Bose–Hubbard model on the sodalite net at filling 3/2

Each site of the infinite sodalite net (the corners and edges of space-filling truncated octahedra) holds any number of bosons, n = b†b. A site has 4 neighbours.
H = −Σ_⟨ij⟩ K_ij + Σ u_i, with K_ij = b_i†b_j + h.c. and u = 30n(n − 1).
Bound e, the lowest energy per site at mean density ⟨n⟩ = 3/2.

Bounds and percentage ranges are rounded outwards (lower ends down, upper ends up). Gaps and other percentages come from the printed numbers.

Anderson's bound writes H as a sum of overlapping cluster Hamiltonians h, each at least its lowest level. A chemical potential handles the density: replacing u by v = u − 53n shifts e by −79.5. Each h conserves N = Σ n, so small N can be diagonalized (levels at or near the minimum are rounded down, to certified floors). For the tail of large N, h is bounded by a sum of one-site floors, since ±K_ij ≤ n_i + n_j.
A bond has h = −K₁₂ + ¼(v₁ + v₂). On |2, 1⟩, |3, 0⟩ (symmetrized) it is [−107/4, −√3; −√3, 21/4]. For N = 0…4 the lowest levels are 0, −14.25, −26.762, −26.8435, −23.764. For whole n the floor is 7.5n² − 21.75n ≥ 20n − 57.75 on each end, so h ≥ 20N − 115.5, which is at least −15.5 from N = 5 on. So e ≥ 79.5 + 2 × (−26.8435) ≥ 25.813.

For the star of bonds around a site, let h be 0.54u − 32n at the centre, plus the mean of 0.46u − 27.3n − 2K over its 4 neighbours. For N = 0…10 the lowest levels are 0, −32.04, −39.164, −46.14, −52.972, −59.649, −61.272, −61.762, −61.7746, −61.309, −59.662. For whole n the floor is 16.2n² − 50.2n ≥ 5n − 45.6 on the centre and 3.45n² − 10.775n ≥ 5n − 17.75 on each of 4 tips, so h ≥ 5N − 116.6, which is at least −61.6 from N = 11 on. The stars add up to H with u replaced by u − 59.3n, so e ≥ 88.95 − 61.7746 ≥ 27.175.

Trial states bound e from above. The best Gutzwiller product of one-site states that was found has probabilities P(0), P(1), … ≈ 0.001, 0.501, 0.494, 0.004, <0.001, … with |⟨b⟩| = 0.80. From its unrounded amplitudes, on-site energy 30.2908 and hopping −2.5717 give e ≤ 27.720. Products of clusters of 2 sites, holding 1/4 of the bonds, give 27.671. Those of 4 sites, holding 1/2 of the bonds, give 27.618.

In the table, a cluster's bonds first have equal weights within a class, each with its share of its ends. Then each u, n and bond gets its own weight. The chemical potential is optimized for every entry. Sectors up to the listed N are certified one by one, on symmetric states, which hold the lowest level by Perron–Frobenius. A double star is a bond and every bond that touches it. Gaps from the reweighted bounds to 27.618 are relative to T = 2.68, the size of the hopping energy in the cluster product.
clusters | sites | N ≤ | states in the largest sector | e ≥ (equal) | e ≥ (reweighted) | gap | seconds
bonds | 2 | 24 | 13 | 25.813 | 25.813 | 67% | 0.06
4-rings | 4 | 10 | 47 | 26.855 | 26.855 | 28% | 0.05
stars | 5 | 13 | 194 | 27.180 | 27.181 | 16% | 0.2
double stars | 8 | 19 | 20449 | 27.222 | 27.273 | 13% | 8

Once averaged over the lattice's symmetries, a state has the same ⟨n⟩, ⟨u⟩ and ⟨K⟩ throughout each class, and reweighting exploits that. The optimum of the equally weighted double stars has these uncertified averages:
part | averages | its best share of the class's u or K
α: 2 sites of degree 4 | ⟨n⟩ = 1.50, ⟨u⟩ = 30.344 | 0.67
β: 6 sites of degree 1 | ⟨n⟩ = 1.50, ⟨u⟩ = 30.284 | 0.33
1 bond α–α | ⟨K⟩ = 1.21 | 0.28
6 bonds α–β | ⟨K⟩ = 1.61 | 0.72
After reweighting, ⟨u⟩ = 30.319 on sites and ⟨K⟩ = 1.52 on bonds. Leaving the weights of n, of u or of the bonds unoptimized gives 27.265, 27.264 or 27.223. With all weights free, also making equivalent sites agree on every P(n) up to n = 5 adds nothing visible. At the reweighted optimum (27.273) the 8-site cluster has N = 12, and P(n) ≈ 0.002, 0.500, 0.494, 0.004, <0.001, … on a site of degree 4, against 0.001, 0.501, 0.494, 0.004, <0.001, … in the cluster product. Thus 27.273 ≤ e ≤ 27.618, and the Gutzwiller bound is too high by 3.8% to 17% of T.

With the hopping scaled by s, using reweighted stars:
s | e ≥ | Gutzwiller e ≤ | its largest |⟨b⟩|
1/4 | 29.362 | 29.484 | 0.73
1/2 | 28.677 | 28.932 | 0.75
3/4 | 27.949 | 28.344 | 0.78
5/4 | 26.376 | 27.058 | 0.82
3/2 | 25.536 | 26.360 | 0.85
2 | 23.760 | 24.857 | 0.89
As e is concave in s, the true hopping energy at s = 1 is at least (23.76 − 27.618)/1 = −3.858 and at most (27.618 − 29.362)/0.75 < −2.325.